Raising a lower bound a few operators at a time: the valence electrons of SeH at 1.27 Å

SeH, with its nuclei 1.27 Å apart along z. We keep 7 electrons in 5 delocalized ROHF/def2-TZVP orbitals of the doublet, named by their main parts, and freeze the other 28. Filled in the mean field: 1 = s(Se) + σ(Se–H), 2 = s(Se) − σ(Se–H), 3 = px(Se). Half filled: 4 = py(Se). Empty: 5 = σ*(Se–H).

Let a_p and b_p remove an up and a down electron from orbital p, and E_pq = a_p†a_q + b_p†b_q. Then H = Σ h_pq E_pq + ½ Σ (pq|rs) (E_pq E_rs − δ_qr E_ps) is defined by these rounded integrals, with h_pq = h_qp and (pq|rs) = (qp|rs) = (rs|pq). Any others are set to zero. That can drop small repulsion integrals, apart from their mean field, which we add to h. With that and the rounding, this H is only a model of the active space. Energies are in millihartree.
h11 = −3346, h22 = −2852, h33 = −2615, h44 = −2641, h55 = −2255, h12 = 41, h15 = −200, h25 = −2
(11|11) = 513, (11|22) = 443, (11|33) = 412, (11|44) = 417, (11|55) = 471, (22|22) = 449, (22|33) = 378, (22|44) = 382, (22|55) = 432, (33|33) = 417, (33|44) = 375, (33|55) = 359, (44|44) = 431, (44|55) = 363, (55|55) = 505
(12|12) = 116, (13|13) = 74, (14|14) = 74, (15|15) = 71, (23|23) = 33, (24|24) = 34, (25|25) = 96, (34|34) = 24, (35|35) = 20, (45|45) = 21
(11|12) = −59, (11|15) = 35, (11|25) = 35, (22|12) = −6, (22|15) = −11, (22|25) = 5, (33|12) = 22, (33|15) = 47, (33|25) = −17, (44|12) = 23, (44|15) = 49, (44|25) = −17, (55|12) = −86, (55|15) = −23, (55|25) = 81
(12|15) = 21, (12|25) = −86, (13|23) = 29, (13|35) = 26, (14|24) = 30, (14|45) = 28, (15|25) = −39, (24|45) = 2

E₀ is the lowest energy of this finite-basis H for 7 electrons with total spin 1/2. ⟨H⟩ is linear in the moments γ_pq = ⟨E_pq⟩ and Γ(pq|rs) = ⟨E_pq E_rs⟩ − δ_qr γ_ps, the spin-free one- and two-electron reduced density matrices (RDMs). As H is real, we can take the state to be real, with γ_pq = γ_qp and Γ(pq|rs) = Γ(rs|pq) = Γ(qp|sr). Minimizing ⟨H⟩ over all values of the moments that meet a chosen set of necessary conditions is a semidefinite program, and gives a lower bound (the variational 2-RDM method, or bootstrap).

Our operators are the excitations E_pq, the triplet excitations M_pq = √6 b_p†a_q, the singlet pairs S_pq = b_q a_p + b_p a_q, the triplet pairs T_pq = √6 a_q a_p, the hole pairs S† and T†, and c_p = √2 a_p and c†. The square roots only clear fractions. Averaging a state over all directions of its spin leaves γ and Γ unchanged, so we always do so, for trial states too. Then γ and Γ determine the averages of our operators' products. Normal ordering gives
⟨E_pq†E_rs⟩ = δ_pr γ_qs + Γ(qp|rs)
⟨M_pq†M_rs⟩ = 3δ_pr γ_qs − Γ(qp|rs) − 2Γ(qs|rp)
⟨S_pq†S_rs⟩ = Γ(pr|qs) + Γ(ps|qr)
⟨T_pq†T_rs⟩ = Γ(pr|qs) − Γ(ps|qr)
For holes, add 2δ_pq w_rs + 2δ_rs w_pq − δ_ps w_rq − δ_rq w_ps to each Γ(pq|rs), where w = δ − γ.

The N-representability conditions that we impose are:
- Sum rules, two for the number of electrons and one for the total spin: R = Σ γ_pp − 7, R_pq = Σ_r Γ(pq|rr) − 6γ_pq and V = Σ Γ(pq|qp) + 12 are zero.
- Box bounds: 0 ≤ γ_pp ≤ 2, 0 ≤ Γ(pp|qq) ≤ 4, and any other γ is within ±1 and Γ within ±2.
- ⟨A†A⟩ ≥ 0 for each single operator A above.
- The square O†O has ⟨O†O⟩ ≥ 0 for every real combination O of the operators in a chosen basis, so that their moment matrix ⟨A†B⟩ is positive semidefinite. It has a block for each type of operator, and the constant 1 counts as type E. Complete blocks give the P (S, T), Q (S†, T†) and G (E, M) conditions.

This H is small enough to diagonalize, so we do that first. To make a trial state, we take the main kets of the exact lowest state, and optimize and round their amplitudes. This trial state, which we don't normalize, gives an upper bound. In its kets, pq creates the singlet pair a_p†b_q† + a_q†b_p†, pp creates a_p†b_p†, and a lone p creates a_p†.
ψ = 200|11 22 33 4⟩ − 14|11 33 55 4⟩ − 7|22 33 55 4⟩ − 6|12 33 55 4⟩ − 6|14 22 33 5⟩ − 3|11 22 55 4⟩ − 3|15 22 33 4⟩
Its energy is U ≈ −12198.907, and its correlation energy, counted from its first ket, is 12.9. The orbitals hold 1.99, 1.99, 2.00, 1.00 and 0.02 electrons. By the gap we mean U minus the lower bound, and by a gain or loss a rise or fall of the lower bound. We also solve with complete blocks beforehand, and use that bound and E₀ to judge our progress and decide when to stop.

We start from 21 operators, and add 10 by a quick search that, after each solve, takes the candidate with the highest estimated gain per operator. That gives this basis:
Block E: 1, E22, E25, E52, E55
Block M: M12, M15, M21, M22, M25, M33, M44, M52, M55
Block S: S22, S25, S55
Block S†: S11†, S12†, S15†, S22†, S25†, S33†, S44†, S55†
Block T: T25
Block T†: T25†
Block c: c2, c5
Block c†: c2†, c5†
The bound is then −12223.96.

At each step we look for single operators or small groups that would rule out the current minimizer, and shortlist them, mainly by cheap estimates that use ψ. We try each candidate by solving again, and keep the one that raises the bound most per operator. Those that we show or work through are picked afterwards: the winner, and a sample that favours large gains and violations. Choices are made before rounding, and ties or very near ties are broken arbitrarily. Gains, losses and computed bounds follow from the rounded gaps, so a very small gain or loss shows as zero. Moments, matrix entries, weights and other diagnostics are each rounded from unrounded values, so they can disagree in the last digits, or show as zero when small. Numbers are computed in floating point unless they are called proved. Proved bounds are rounded outwards, and the windows between them come from the printed numbers, as do percentages. By the minimizer we mean the optimal moments, taken near their analytic centre if they aren't unique.

The dual solution is a certificate: it writes ⟨H⟩ as the bound plus nonnegative terms, such as weighted squares. A term's slack is its value in ψ, so the slacks add up to the gap and show where the bound, or ψ, falls short. In a tight certificate, an operator's square can therefore have a large weight only if the operator nearly annihilates ψ. A certificate's split into squares isn't unique, so squares that we quote in different places can come from different splits.

Step 1. The gap is 25.05. We try 22 candidates, and show 12.
Slack in each block or other part of the certificate, leaving out any that rounds to zero: box bounds 10.0, single operators 3.0, E 0.5, M 8.3, S 0.4, S† 2.9.
Terms with most slack, taking at most one from each block: the square of M15 + 0.81 M21 + 0.57 M12 − 0.24 M44 + … with weight 49 has 8; 2.0(2 − Γ(15|33)) has 4.0; 2.0(2 + Γ(25|33)) has 4.0.
(a) The minimizer has Γ(12|44) = −1.96 (0.01 in ψ; coefficient 46 in ⟨H⟩, counting every term with this moment) and Γ(25|44) = 1.99 (0.00 in ψ; coefficient −34 in ⟨H⟩). For A = M14, B = M24 and C = M54,
⟨A†A⟩ = 3γ44 − 2Γ(11|44) − Γ(14|41) = 0.06
⟨A†B⟩ = −2Γ(12|44) − Γ(14|42) = 3.08, ⟨B†B⟩ = 3γ44 − 2Γ(22|44) − Γ(24|42) = 0.10
⟨A†C⟩ = −Γ(14|45) − 2Γ(15|44) = 3.09, ⟨B†C⟩ = −Γ(24|45) − 2Γ(25|44) = −3.04, ⟨C†C⟩ = 3γ44 − 2Γ(44|55) − Γ(45|54) = 3.00
So O = A − B − 0.7C has ⟨O†O⟩ = −13, against 1.4 in ψ.
Adding M14, M24 and M54 gains 8.91, though none of them helps alone.
(b) The minimizer has Γ(11|25) = −0.083 (0.00 in ψ; coefficient 70 in ⟨H⟩), γ11 = 1.977, γ22 = 1.97, γ25 = −0.020, γ55 = 0.033, Γ(11|11) = 1.98, Γ(25|25) = −0.16 and Γ(25|52) = −0.017. For O = E25 + 0.4 E11 + 0.1 E52 − 0.7,
⟨O†O⟩ = [γ55 + Γ(25|52)] + 0.16[γ11 + Γ(11|11)] + 0.01[γ22 + Γ(25|52)] + 0.49 + 0.88Γ(11|25) + 0.2Γ(25|25) − 1.54γ25 − 0.56γ11 = 1.159 (diagonal) − 1.181 (cross terms) = −0.022, against 0.014 in ψ.
Adding E11 gains 4.23.
Gains from other candidates: E12 → 0.59; E33 → 3.91; E44 → 4.02; E51 → 0.52; S11 → 0.55; S12 → 0.32; S15 → 0.37; S13† and S35† → 3.94; T13†, T23† and T35† → 9.82; T13† and T35† → 3.94.
We keep E11, which counts the electrons in s(Se) + σ(Se–H). The sum E11 + E22 + E55 counts the electrons in s(Se) + σ(Se–H), s(Se) − σ(Se–H) and σ*(Se–H) together, and that number fluctuates much less than its parts: its variance is 0.00089 in ψ, against 0.0079 for E11 alone. The new certificate has E11 in the square of E25 + 0.48 E55 + 0.47 E11 + 0.24 E22 − 1.39 + …, with weight 186.

Step 2. The gap is 20.82. We try 22 candidates, and show 8.
(a) The minimizer has Γ(25|33) = −2 (0.00 in ψ; coefficient −34 in ⟨H⟩) and Γ(23|35) = 1.00 (0.00 in ψ; coefficient 0 in ⟨H⟩). For A = T23† and B = T35†,
⟨A†A⟩ = 6 − 3γ22 − 3γ33 + Γ(22|33) − Γ(23|32) = 0
⟨A†B⟩ = 3γ25 + Γ(23|35) − Γ(25|33) = 2.93, ⟨B†B⟩ = 6 − 3γ33 − 3γ55 + Γ(33|55) − Γ(35|53) = 0.01
So O = A − B has ⟨O†O⟩ = −5.9, against 0 in ψ.
Adding T23† and T35† would constrain Γ(25|33), whose box-bound term has slack 4.0. They gain 3.89, though neither helps alone.
(b) The minimizer has Γ(15|33) = 2 (0.00 in ψ; coefficient 94 in ⟨H⟩) and Γ(25|33) = −2 (0.00 in ψ; coefficient −34 in ⟨H⟩). For A = T13†, B = T23† and C = T35†,
⟨A†A⟩ = 6 − 3γ11 − 3γ33 + Γ(11|33) − Γ(13|31) = 0
⟨A†B⟩ = −3γ12 + Γ(12|33) − Γ(13|32) = 2.96, ⟨B†B⟩ = 6 − 3γ22 − 3γ33 + Γ(22|33) − Γ(23|32) = 0
⟨A†C⟩ = 3γ15 + Γ(13|35) − Γ(15|33) = −3.00, ⟨B†C⟩ = 3γ25 + Γ(23|35) − Γ(25|33) = 2.93, ⟨C†C⟩ = 6 − 3γ33 − 3γ55 + Γ(33|55) − Γ(35|53) = 0.01
So O = A − B + C has ⟨O†O⟩ = −18, against 0 in ψ.
Adding T13†, T23† and T35† would constrain Γ(25|33), Γ(15|33) and Γ(12|33), whose box-bound terms have slack 4.0 + 3.1 + 2.0 = 9.1. They gain 9.86, though none of them helps alone.
(c) The minimizer has Γ(25|33) = −2 (0.00 in ψ; coefficient −34 in ⟨H⟩), γ11 = 1.98, γ33 = 2.00, γ55 = 0.02, Γ(11|11) = 1.98, Γ(11|25) = −0.05, Γ(11|33) = 3.96, Γ(25|52) = −0.01 and Γ(33|33) = 2.00. For O = E25 + 0.8 E33 − 0.5 E11,
⟨O†O⟩ = [γ55 + Γ(25|52)] + 0.64[γ33 + Γ(33|33)] + 0.25[γ11 + Γ(11|11)] + 1.6Γ(25|33) − Γ(11|25) − 0.8Γ(11|33) = 0.01 + 2.56 + 0.99 − 3.20 + 0.05 − 3.17 = −2.76, against 0.38 in ψ.
Adding E33 would constrain Γ(25|33), whose box-bound term has slack 4.0. It gains 3.90.
Gains from other candidates: E15, E33 and E44 → 8.41; E44 → 3.90; M14, M24 and M54 → 9.10; S13†, S23† and S35† → 9.87; S23† and S35† → 3.90.
We keep E33, which counts the electrons in px(Se).

Step 3. The gap is 16.92. We try 22 candidates.
Terms with most slack: the square of M15 + 0.73 M12 + 0.5 M21 − 0.14 M44 + … with weight 87 has 4.5; 1.4(2 − Γ(15|33)) has 2.9; the square of S11† + 0.68 S22† − 0.67 S12† + 0.65 S44† + … with weight 75 has 2.4.
As a check, we then solve for each operator not yet in block E, with these gains: E12 → 2.25; E13 → 0.00; E14 → 0.00; E15 → 4.51; E21 → 2.08; E23 → 0.00; E24 → 0.00; E31 → 0.00; E32 → 0.00; E34 → 0.00; E35 → 0.00; E41 → 0.00; E42 → 0.00; E43 → 0.00; E44 → 0.00; E45 → 0.00; E51 → 4.39; E53 → 0.00; E54 → 0.00.
And for each not yet in block S: S11 → 0.09; S12 → 0.00; S13 → 0.00; S14 → 0.00; S15 → 0.32; S23 → 0.00; S24 → 0.00; S33 → 0.00; S34 → 0.00; S35 → 0.00; S44 → 0.34; S45 → 0.00.
The best of these is also the best of our candidates. We keep E15, which moves an electron from σ*(Se–H) to s(Se) + σ(Se–H). The operator E15 + 0.6 E25 puts an electron into the combination of orbitals φ1 + 0.6φ2 (where φ_p is orbital p), which already holds 2.00 electrons. So its square averages to only 0.00086 in ψ, against 0.0042 for E15 alone. The new certificate has E15 in the square of E25 + 0.46 E11 + 0.34 E15 − 1.07 + …, with weight 167, and its cross terms with E15 supply −70 of the coefficient −400 of γ15 in ⟨H⟩.

If a square averages to −v at the minimizer, forcing it up to zero should raise the bound by about kv²/2, where k is its stiffness. A new operator often gains more than that, since it allows other squares too. One extra solve gives the stiffness of every square: 1/k = gᵀ(∇²Φ)⁻¹g, where g is the gradient of that average with respect to the independent moments, and Φ = −μ Σ log det is the interior-point solver's barrier, summed over the blocks and scalar inequalities, at the central path's point with μ = gap/200. These estimates can be a poor guide, so we leave them out at steps where box bounds account for much of the gap.

Step 4. The gap is 12.41. We try 22 candidates, and show 12.
(a) The minimizer has Γ(12|33) = 2 (0.01 in ψ; coefficient 44 in ⟨H⟩), γ11 = 1.98, γ33 = 2.00, Γ(11|11) = 1.98, Γ(11|12) = 0.00, Γ(11|33) = 3.96, Γ(12|21) = −1.97 and Γ(33|33) = 2.00. For O = E21 − 0.8 E33 + 0.6 E11,
⟨O†O⟩ = [γ11 + Γ(12|21)] + 0.64[γ33 + Γ(33|33)] + 0.36[γ11 + Γ(11|11)] − 1.6Γ(12|33) + 1.2Γ(11|12) − 0.96Γ(11|33) = 0.01 + 2.56 + 1.43 − 3.20 + 0.00 − 3.80 = −3.00, against 0.16 in ψ.
Adding E21 would give the enlarged matrix the lowest eigenvalue −1.7, whose eigenvector's square has stiffness 11, which suggests a gain of 16, except that a gain can't exceed the gap. It gains 2.15.
(b) The minimizer has Γ(15|15) = −0.15 (−0.07 in ψ; coefficient 71 in ⟨H⟩) and Γ(14|45) = −0.14 (−0.05 in ψ; coefficient 56 in ⟨H⟩). For A = M15, B = M44, C = M51 and D = M52,
⟨A†A⟩ = 3γ55 − 2Γ(11|55) − Γ(15|51) = 0.038
⟨A†B⟩ = −2Γ(14|45) − Γ(15|44) = 0.28, ⟨B†B⟩ = 3γ44 − 3Γ(44|44) = 2.95
⟨A†C⟩ = −3Γ(15|15) = 0.46, ⟨B†C⟩ = −2Γ(14|45) − Γ(15|44) = 0.28, ⟨C†C⟩ = 3γ11 − 2Γ(11|55) − Γ(15|51) = 5.92
⟨A†D⟩ = −3Γ(15|25) = −0.27, ⟨B†D⟩ = −2Γ(24|45) − Γ(25|44) = −0.13, ⟨C†D⟩ = 3γ12 − 2Γ(12|55) − Γ(15|52) = 0.00, ⟨D†D⟩ = 3γ22 − 2Γ(22|55) − Γ(25|52) = 5.91
So O = A − 0.1B − 0.1C + 0.04D has ⟨O†O⟩ = −0.027, against 0.042 in ψ.
Adding M51 would give eigenvalue −0.042 and stiffness 1100, so we expect 1.0. It gains 2.61.
Gains from other candidates: E12 → 2.23; E12 and E44 → 2.23; E13 and E23 → 1.97; E21 and E44 → 2.15; M11 → 0.92; M13 and M23 → 1.97; S44 → 0.35; S13† and S23† → 1.98; T13† and T23† → 1.98; T14† and T24† → 1.95.
We keep M51, which moves an electron from s(Se) + σ(Se–H) to σ*(Se–H) and flips its spin. To see why M15 and M51 go together, note that M15|22 33 55 4⟩ = −M51|11 22 33 4⟩. These kets have amplitudes −7 and 200 in ψ, so they cancel in M15 − 0.035 M51. Its square averages to 0.0080 in ψ, against 0.015 for M15 alone.

Step 5. The gap is 9.80. We try 22 candidates, and show 9.
(a) The minimizer has Γ(13|32) = −1.00 (−0.01 in ψ; coefficient 58 in ⟨H⟩), γ33 = 1.99, Γ(13|31) = −1.98 and Γ(23|32) = −1.97. For O = E13 + E23,
⟨O†O⟩ = [γ33 + Γ(13|31)] + [γ33 + Γ(23|32)] + 2Γ(13|32) = 0.01 + 0.02 − 2.00 = −1.97, against less than 0.01 in ψ.
Adding E13 and E23 would give eigenvalue −1.0 and stiffness 37, so we expect 19, except that a gain can't exceed the gap. They gain 1.97, though neither helps alone.
(b) The minimizer has Γ(12|33) = 2 (0.01 in ψ; coefficient 44 in ⟨H⟩) and Γ(13|32) = −1.00 (−0.01 in ψ; coefficient 58 in ⟨H⟩). For A = T13† and B = T23†,
⟨A†A⟩ = 6 − 3γ11 − 3γ33 + Γ(11|33) − Γ(13|31) = 0
⟨A†B⟩ = −3γ12 + Γ(12|33) − Γ(13|32) = 2.97, ⟨B†B⟩ = 6 − 3γ22 − 3γ33 + Γ(22|33) − Γ(23|32) = 0
So O = A − B has ⟨O†O⟩ = −5.9, against 0 in ψ.
Adding T13† and T23† would give eigenvalue −3.0 and stiffness 4.6, so we expect 21, except that a gain can't exceed the gap. They gain 1.98, though neither helps alone.
Gains from other candidates: E12 → 2.56; E12 and E44 → 2.56; E21 → 2.00; M14 and M24 → 1.99; S13† and S23† → 1.98; S14† and S24† → 2.13; T14† and T24† → 1.94.
We keep E12, which moves an electron from s(Se) − σ(Se–H) to s(Se) + σ(Se–H). Since E12 puts an electron into the nearly full s(Se) + σ(Se–H), it nearly annihilates ψ, and its square averages to only 0.0073 there. The new certificate has E12 in the square of E25 − 0.59 E12 + 0.54 E55 − 1.31 + …, with weight 132, and its cross terms with E12 supply −84 of the coefficient −172 of Γ(12|55) in ⟨H⟩.

Step 6. The gap is 7.24. We try 20 candidates, and show 9.
Terms with most slack: the square of M15 + 0.82 M12 + 0.31 M55 + 0.25 M21 + … with weight 114 has 3.4; the square of S44† + 0.64 S33† + 0.54 S11† + 0.34 S22† + … with weight 64 has 1.2.
The off-diagonal moments that lower the minimizer's energy most, relative to ψ, are Γ(14|42) = −0.10 (0.00 in ψ; coefficient 60 in ⟨H⟩), Γ(45|45) = −0.09 (0.00 in ψ; coefficient 21 in ⟨H⟩) and Γ(14|45) = −0.077 (−0.046 in ψ; coefficient 56 in ⟨H⟩).
add | lowest eigenvector of the enlarged matrix | eigenvalue −v | eigenvector's square in ψ | k | kv²/2 | gain
E14, E24 | 0.7 E14 + 0.7 E24 | −0.083 | 0.0018 | 250 | 0.86 | 1.52
E45, E54 | E45 + 0.09 E54 | −0.0079 | 0.018 | 5600 | 0.17 | 0.29
E51 | 0.7 E25 − 0.7 E15 + 0.3 E12 − 0.05 E51 + … | −0.0044 | 0.00075 | 17000 | 0.16 | 0.25
M14, M24 | 0.8 M14 − 0.7 M24 | −0.040 | 0.021 | 71 | 0.06 | 0.15
S44 | 0.8 S55 + 0.6 S44 + 0.06 S22 + … | −0.14 | 0.007 | 14 | 0.14 | 0.50
S14†, S24† | 0.7 S14† + 0.7 S24† | −0.10 | 0.002 | 230 | 1.2 | 1.98
S14†, S45† | S14† + 0.08 S45† | −0.0067 | 0.0032 | 8400 | 0.19 | 0.58
T13†, T23† | 0.7 T13† − 0.7 T23† | −0.0057 | 0 | 72 | <0.01 | 0.01
T14†, T24† | 0.7 T14† − 0.7 T24† | −0.075 | 0.021 | 71 | 0.20 | 0.93
We keep S14† and S24†. Since S24† puts an electron into the nearly full s(Se) − σ(Se–H), it nearly annihilates ψ, and its square averages to only 0.0057 there. The new certificate has S24† in the square of S24† + 0.51 S14†, with weight 38, and its cross terms with S24† supply 38 of the coefficient 60 of Γ(14|42) in ⟨H⟩.

Step 7. The gap is 5.26. We try 22 candidates, and show 9.
Slack by part: single operators 1.4, E 0.5, M 1.8, S† 1.6.
(a) The minimizer has γ44 = 1.18 (1.00 in ψ) and Γ(14|41) = −1.17 (−1.00 in ψ; coefficient 74 in ⟨H⟩). For A = S14† and B = S45†,
⟨A†A⟩ = 2 − γ11 − γ44 + Γ(11|44) + Γ(14|41) = 0
⟨A†B⟩ = −γ15 + Γ(14|45) + Γ(15|44) = −0.091, ⟨B†B⟩ = 2 − γ44 − γ55 + Γ(44|55) + Γ(45|54) = 0.82
So O = A + 0.1B has ⟨O†O⟩ = −0.010, against 0.0048 in ψ.
Adding S45† would give eigenvalue −0.011 and stiffness 8300, so we expect 0.50. It gains 0.96.
(b) The minimizer has Γ(45|54) = −0.021 (−0.007 in ψ; coefficient 21 in ⟨H⟩), Γ(14|45) = −0.105 (−0.05 in ψ; coefficient 56 in ⟨H⟩), γ11 = 1.99, γ15 = −0.001, γ55 = 0.021 and Γ(14|41) = −1.17. For O = E45 + 0.1 E41,
⟨O†O⟩ = [γ55 + Γ(45|54)] + 0.01[γ11 + Γ(14|41)] + 0.2[γ15 + Γ(14|45)] = 0.0000 + 0.0082 − 0.0212 = −0.0130, against 0.011 in ψ.
Adding E41 and E45 would give eigenvalue −0.013 and stiffness 6800, so we expect 0.57. They gain 0.63, though neither helps alone.
(c) The minimizer has Γ(45|45) = −0.089 (0.00 in ψ; coefficient 21 in ⟨H⟩), Γ(22|22) = 1.98, Γ(24|24) = 0.01, Γ(25|25) = −0.155, Γ(44|44) = 0.36 and Γ(55|55) = 0.019. For O = S55 + 0.2 S44 + 0.1 S22,
⟨O†O⟩ = 2Γ(55|55) + 0.08Γ(44|44) + 0.02Γ(22|22) + 0.8Γ(45|45) + 0.4Γ(25|25) + 0.08Γ(24|24) = 0.038 + 0.029 + 0.040 − 0.071 − 0.062 + 0.001 = −0.025, against 0.017 in ψ.
Adding S44 would give eigenvalue −0.028 and stiffness 180, so we expect 0.07. It gains 0.14.
Gains from other candidates: E14 and E24 → 0.04; E14, E24 and E54 → 0.13; E21 → 0.13; E45 and E54 → 0.26; M11 → 0.33; S13† and S23† → 0.84.
We keep S45†, which puts a singlet pair into py(Se) and σ*(Se–H). Note that S14†|14 22 33 5⟩ = 2 S45†|11 22 33 4⟩ and S14†|15 22 33 4⟩ = −S45†|11 22 33 4⟩. In ψ, |14 22 33 5⟩, |15 22 33 4⟩ and |11 22 33 4⟩ have amplitudes −6, −3 and 200, so they cancel in S14† + 0.045 S45†. Its square averages to 0.0020 in ψ, against 0.0041 for S14† alone. The new certificate has S45† in the square of S14† + 0.23 S24† + 0.07 S45†, with weight 143, and its cross terms with S45† supply 21 of the coefficient 56 of Γ(14|45) in ⟨H⟩.

Step 8. The gap is 4.30. We try 22 candidates, and show 10.
Terms with most slack: the square of S44† + 0.64 S33† + 0.46 S11† + 0.27 S22† + … with weight 63 has 1.2; the square of M15 + 0.64 M12 + 0.32 M55 + 0.18 M22 + … with weight 117 has 0.8; the square of E45 with weight 49 has 0.5.
(a) The minimizer has γ44 = 1.23 (1.00 in ψ). For A = T14† and B = T45†,
⟨A†A⟩ = 6 − 3γ11 − 3γ44 + Γ(11|44) − Γ(14|41) = 0
⟨A†B⟩ = 3γ15 + Γ(14|45) − Γ(15|44) = −0.120, ⟨B†B⟩ = 6 − 3γ44 − 3γ55 + Γ(44|55) − Γ(45|54) = 2.29
So O = A + 0.05B has ⟨O†O⟩ = −0.0063, against 0.010 in ψ.
Adding T14† and T45† would give eigenvalue −0.0063 and stiffness 15000, so we expect 0.30. They gain 0.23, though neither helps alone.
(b) The minimizer has Γ(22|33) = 3.51 (3.98 in ψ) and Γ(11|33) = 3.53 (3.99 in ψ). For A = S13† and B = S23†,
⟨A†A⟩ = 2 − γ11 − γ33 + Γ(11|33) + Γ(13|31) = 0
⟨A†B⟩ = −γ12 + Γ(12|33) + Γ(13|32) = −0.054, ⟨B†B⟩ = 2 − γ22 − γ33 + Γ(22|33) + Γ(23|32) = 0
So O = A + B has ⟨O†O⟩ = −0.11, against 0 in ψ.
Adding S13† and S23† would give eigenvalue −0.054 and stiffness 590, so we expect 0.86. They gain 0.99, though neither helps alone.
Gains from other candidates: E14 and E24 → 0.09; E21 → 0.14; E41 and E45 → 0.41; E51 → 0.17; M11 → 0.37; S11, S12 and S44 → 0.52; S12, S33 and S44 → 0.62; S44 → 0.11.
We keep S13† and S23†.

Step 9. The gap is 3.31. We try 21 candidates, and show 7.
Slack by part: single operators 0.85, E 0.47, M 0.49, S† 1.50.
Off the diagonal, the energy is lowered most by Γ(15|33) = −0.032 (0.000 in ψ; coefficient 94 in ⟨H⟩), Γ(12|25) = 0.013 (0.000 in ψ; coefficient −172 in ⟨H⟩), Γ(45|45) = −0.09 (0.00 in ψ; coefficient 21 in ⟨H⟩) and Γ(14|45) = −0.072 (−0.046 in ψ; coefficient 56 in ⟨H⟩).
add | eigenvector | −v | in ψ | k | kv²/2 | gain
E41, E45 | E45 + 0.08 E41 | −0.0072 | 0.0094 | 15000 | 0.39 | 0.20
E41, E45, E54 | E45 + 0.09 E54 + 0.08 E41 | −0.015 | 0.017 | 4200 | 0.47 | 0.45
E45, E54 | E45 + 0.09 E54 | −0.0084 | 0.018 | 5300 | 0.19 | 0.18
M31, M35, M53 | 0.9 M35 − 0.3 M31 − 0.04 M53 | −0.0078 | 0.0038 | 710 | 0.02 | 0.01
M35, M53 | M35 − 0.04 M53 | −0.0036 | 0.0041 | 1500 | 0.01 | 0.01
S44 | 0.8 S55 + 0.7 S44 + 0.05 S22 + … | −0.15 | 0.007 | 14 | 0.16 | 0.51
T14†, T45† | T14† + 0.04 T45† | −0.0037 | 0.0075 | 29000 | 0.20 | 0.24
We keep S44, which takes a singlet pair from py(Se).

Step 10. The gap is 2.804. We try 22 candidates, and show 6.
Terms with most slack: the square of S33† + 0.43 S44† + 0.39 S11† − 0.33 S15† + … with weight 67 has 0.5; the square of T14† with weight 63 has 0.44.
add | eigenvector | −v | in ψ | k | kv²/2 | gain
E21 | 0.7 E12 − 0.4 E11 − 0.3 E21 + 0.3 E15 + … | −0.00065 | 0.0010 | 59000 | 0.012 | 0.039
E51 | 0.7 E15 − 0.6 E25 + 0.2 E33 + 0.05 E51 + … | −0.0046 | 0.00064 | 6600 | 0.070 | 0.145
S11 | S55 + 0.2 S44 + 0.08 S25 + 0.04 S11 + … | −0.0066 | 0.0079 | 4100 | 0.089 | 0.109
S11, S12, S33 | S55 + 0.2 S44 + 0.07 S22 − 0.06 S12 + … | −0.022 | 0.0048 | 2600 | 0.63 | 0.922
S12, S33 | S55 + 0.2 S44 + 0.07 S22 − 0.06 S12 + … | −0.015 | 0.0091 | 2500 | 0.28 | 0.319
S35† | S13† + 0.3 S35† − 0.04 S23† | −0.0035 | 0 | 8600 | 0.053 | 0.115
We keep S11, S12 and S33.

Step 11. The gap is 1.882. We try 20 candidates, and show 6.
Terms with most slack: the square of M15 + 0.59 M55 − 0.2 M25 − 0.08 M33 + … with weight 124 has 0.56; the square of E12 − 0.69 E55 − 0.59 E11 + 1.45 + … with weight 92 has 0.25; the square of T14† with weight 34 has 0.24.
add | eigenvector | −v | in ψ | k | kv²/2 | gain
E41, E45 | E45 + 0.09 E41 | −0.0088 | 0.010 | 9000 | 0.35 | 0.118
E51 | 0.7 E25 − 0.4 E33 − 0.4 E15 − 0.03 E51 + … | −0.00068 | 0.00056 | 2400 | 0.001 | 0.009
M11 | 0.7 M11 + 0.5 M21 − 0.5 M22 + 0.1 M33 + … | −0.0044 | 0.0024 | 3100 | 0.030 | 0.046
S14, S45 | S45 + 0.09 S14 | −0.0022 | 0.010 | 2700 | 0.007 | 0.003
T14†, T24†, T45† | 0.9 T14† + 0.4 T24† + 0.03 T45† | −0.0070 | 0.0022 | 1500 | 0.037 | 0.145
T14†, T45† | T14† + 0.04 T45† | −0.0037 | 0.0074 | 21000 | 0.14 | 0.118
We keep E41 and E45.

Step 12. The gap is 1.764. We try 18 candidates, and show 8.
Slack by part: single operators 0.16, E 0.54, M 0.67, S 0.07, S† 0.32.
add | eigenvector | −v | in ψ | k | kv²/2 | gain
E21 | 0.9 E12 − 0.3 E11 − 0.3 E21 + 0.2 E22 + … | −0.00056 | 0.0011 | 62000 | 0.010 | 0.024
M11 | 0.8 M11 + 0.5 M21 − 0.4 M22 + 0.08 M33 + … | −0.0049 | 0.0027 | 2900 | 0.035 | 0.076
S35† | 0.8 S13† + 0.5 S35† + 0.3 S23† | −0.00068 | 0 | 1500 | <0.001 | 0.008
T13†, T23† | 0.7 T13† + 0.7 T23† | −0.0029 | 0 | 910 | 0.004 | 0.021
T13†, T35† | 0.9 T13† − 0.4 T35† | −0.0013 | 0 | 140 | <0.001 | 0.001
T14†, T24† | 0.9 T14† + 0.4 T24† | −0.0035 | 0.0018 | 1300 | 0.008 | 0.031
T14†, T24†, T45† | 0.9 T14† + 0.4 T24† + 0.03 T45† | −0.0053 | 0.0018 | 1500 | 0.021 | 0.085
T14†, T45† | T14† + 0.03 T45† | −0.0016 | 0.0068 | 6900 | 0.009 | 0.018
We keep M11, which flips the spin in s(Se) + σ(Se–H).

Step 13. The gap is 1.688. We try 16 candidates, and show 5.
Gains from some candidates: E21 → 0.028; E51 → 0.009; M31, M35 and M53 → 0.007; S35† → 0.005; T14†, T24† and T45† → 0.060.
A larger group can help where its members can't. So when progress is slow, we may also add many of a block's operators at once, and repeatedly drop those that the certificate needs least. Of the groups along the way that are small enough for one step (never over 14) and keep over 15% of the gain that the pruning starts with, we take the one that gains most per operator. Blocks that are hardly violated or lack fewer than four operators are left out. A dash means that the operators added gain too little to be worth pruning, or that pruning left no such group.
block | lowest eigenvalue if complete | missing operators | gain from all | group left by pruning | its gain | per operator
E | −0.0011 | 15 | 0.066 | – | – | –
M | −0.0021 | 14 | 0.011 | – | – | –
T† | −0.0040 | 9 | 0.434 | T13†, T14†, T23†, T24†, T45† | 0.416 | 0.083
We keep T13†, T14†, T23†, T24† and T45†.

With 22 operators added, the bound is −12200.179 and the gap is 1.272. We stop here, because little is left to gain in this way.

To judge what completing one block would gain, we can add up kv²/2 over the negative eigenvectors that it would have at the last minimizer:
block | lowest eigenvalue | Σ kv²/2 | gain
E | −0.0022 | 0.027 | 0.062
M | −0.0054 | 0.001 | 0.007
S | 0 | 0 | 0.000
S† | −0.0010 | <0.001 | 0.001
T | 0.0085 | 0 | 0.000
T† | −0.0032 | 0.008 | 0.018
Completing every block, which gives all of P, Q and G, would leave a gap of 1.203. Adding the T1 and T2 conditions as well, ⟨O†O + OO†⟩ ≥ 0 for every cubic O, would leave 0.058.

A cheaper search takes the candidate with the highest score per operator at each step, without trying the others. Let −v be the lowest eigenvalue that the candidate's block would have at the minimizer, and s the average in ψ of that eigenvector's square. To offset the factors √6, we divide the violations in blocks M, T and T† by 3 before comparing them. From the same start, each score picks up to 14 operators, and stops sooner if it finds no candidate that fits. These are its picks, and the gap after each:
By the violation v: E44 → 21.03; E12 → 18.47; E15 → 11.41; S44 → 11.04; S14† and S24† → 9.45; S11 → 8.58; S13† and S23† → 7.90; S45† → 5.98; S12 → 4.78; S33 → 3.94; E41 and E45 → 3.43.
By the relative violation v/(v + s): E15 → 24.59; E44 → 16.66; E12 → 11.41; T12† → 11.41; T15† → 10.96; S44 → 10.52; E33 → 9.82; E51 → 8.49; S12 → 8.42; S11 → 7.65; S33 → 6.98; S13† and S23† → 6.97; S35† → 6.97.
By their product v²/(v + s): E44 → 21.03; E15 → 16.66; E12 → 11.41; S44 → 11.04; S14† and S24† → 9.45; S13† and S23† → 8.80; S45† → 6.55; S11 and S12 → 4.78; S33 → 3.94; M51 → 2.250; S35† → 2.212.
The search above left 1.882 after 14 operators.

For a proof in whole numbers, we take the conditions that we chose, and leave out operators or split blocks wherever that loses little. We then search for whole numbers near their sum-of-squares certificate for 100⟨H⟩, by lattice reduction and simulated annealing, having found nothing good enough for 20⟨H⟩ or 40⟨H⟩. Each Gram matrix Z below is given by its lower triangle. It is positive semidefinite, since in Gaussian elimination no pivot is negative, and a zero pivot has only zeros beside it, and so Σ Z_AB ⟨A†B⟩ ≥ 0.

1: 27417
E25: −8597 3194
E11: −7560 2464 2149
E55: −6549 1994 1811 1603
E22: −5451 1655 1489 1305 1107
E15: −3144 1053 909 774 591 502
E33: −682 179 139 154 125 74 77
E52: −436 180 129 99 83 54 6 11
Pivots: 27417, 498, 47, 26, 17, 67, 0.08, 0.17

M15: 16888
M25: −4145 11311
M55: 1919 −2841 6918
M22: 3596 −234 −3607 3923
M21: −1596 −124 2416 −2260 1394
M11: −1844 874 1727 −1859 1126 1107
M33: −1349 37 −148 −138 54 82 155
M52: 732 −938 221 131 −48 −126 −37 88
M44: −810 269 −157 −126 48 74 66 −40 40
M51: −710 462 −139 −137 56 91 49 −52 36 38
Pivots: 16888, 10294, 6154, 688, 60, 107, 13, 0.08, 0.01, 0.02

S55: 7059
S44: 411 42
S22: 530 32 40
S12: −374 −22 −28 20
S11: 265 16 20 −14 10
S33: 187 11 14 −10 7 5
Pivots: 7059, 18, 0.13, 0.12, 0, 0

S15†: 34397
S33†: 1300 7338
S11†: −2997 1843 7266
S44†: 1400 589 1834 7212
S12†: 3652 1460 3883 1522 4114
S22†: −4372 811 2880 818 1468 3818
S25†: −4318 0 −1344 100 −1806 169 1958
S55†: −530 313 445 114 188 373 16 49
Pivots: 34397, 7289, 6480, 6609, 1197, 2200, 701, 0.06

S13†: 14987
S23†: 7761 4037
Pivots: 14987, 18

S14†: 15056
S24†: 7852 4143
S45†: 1026 536 70
Pivots: 15056, 48, 0.06

T13†: 8685
T23†: 4753 2697
Pivots: 8685, 96

T14†: 8768
T24†: 4756 2655
T45†: 226 122 6
Pivots: 8768, 75, 0.17

Single squares, with |O|² = O†O: 13291|S34†|² + 12035|T34†|² + 5373|T15†|²
Sum rules: −93672 R + 11566 R11 − 20520 R12 + 6652 R15 + 24692 R22 − 3770 R25 + 5848 R33 + 6458 R44 + 29448 R55 + 704 V
Subtract the averages of all these from 100⟨H⟩. For example, these coefficients of 100⟨H⟩ split as follows:
Γ(12|21): 11600 = 6042 (M) + 20 (S) + 4114 (S†) + 1408 (sum rules) + 16 (remainder)
Γ(13|31): 7400 = −328 (M) + 14987 (S†) − 8685 (T†) + 1408 (sum rules) + 18 (remainder)
Γ(14|41): 7400 = −296 (M) + 15056 (S†) − 8768 (T†) + 1408 (sum rules)
Γ(14|45): 5600 = 3096 (M) + 2052 (S†) + 452 (T†)
Γ(15|15): 7100 = 4260 (M) + 1060 (S) + 1780 (S†)
Γ(15|25): −7800 = 108 (E) − 7164 (M) − 1496 (S) + 752 (S†)
Γ(23|32): 3300 = 552 (M) + 4037 (S†) − 2697 (T†) + 1408 (sum rules)
Γ(24|42): 3400 = 504 (M) + 4143 (S†) − 2655 (T†) + 1408 (sum rules)
Γ(25|25): 9600 = 360 (E) + 5628 (M) + 2120 (S) + 1492 (S†)
Γ(34|43): 2400 = −264 (M) + 1256 (single squares) + 1408 (sum rules)
The remainder is −1219721 − 82γ11 − 45γ22 + 66γ55 + 16Γ(12|21) + 18Γ(13|31) + 76Γ(22|55) + 4Γ(44|55) + 33Γ(55|55), which by the box bounds is at least −1220043.
So E₀ ≥ −1220043/100. The computed bound was −12200.179, so this shorter proof gives up 0.251.

With the trial state, we have proved −12200.430 ≤ E₀ ≤ −12198.906, a window of 1.524, or 12% of ψ's correlation energy. Our earlier diagonalization gave E₀ ≈ −12198.946, so the lower bound is off by 1.484 and the upper by 0.040.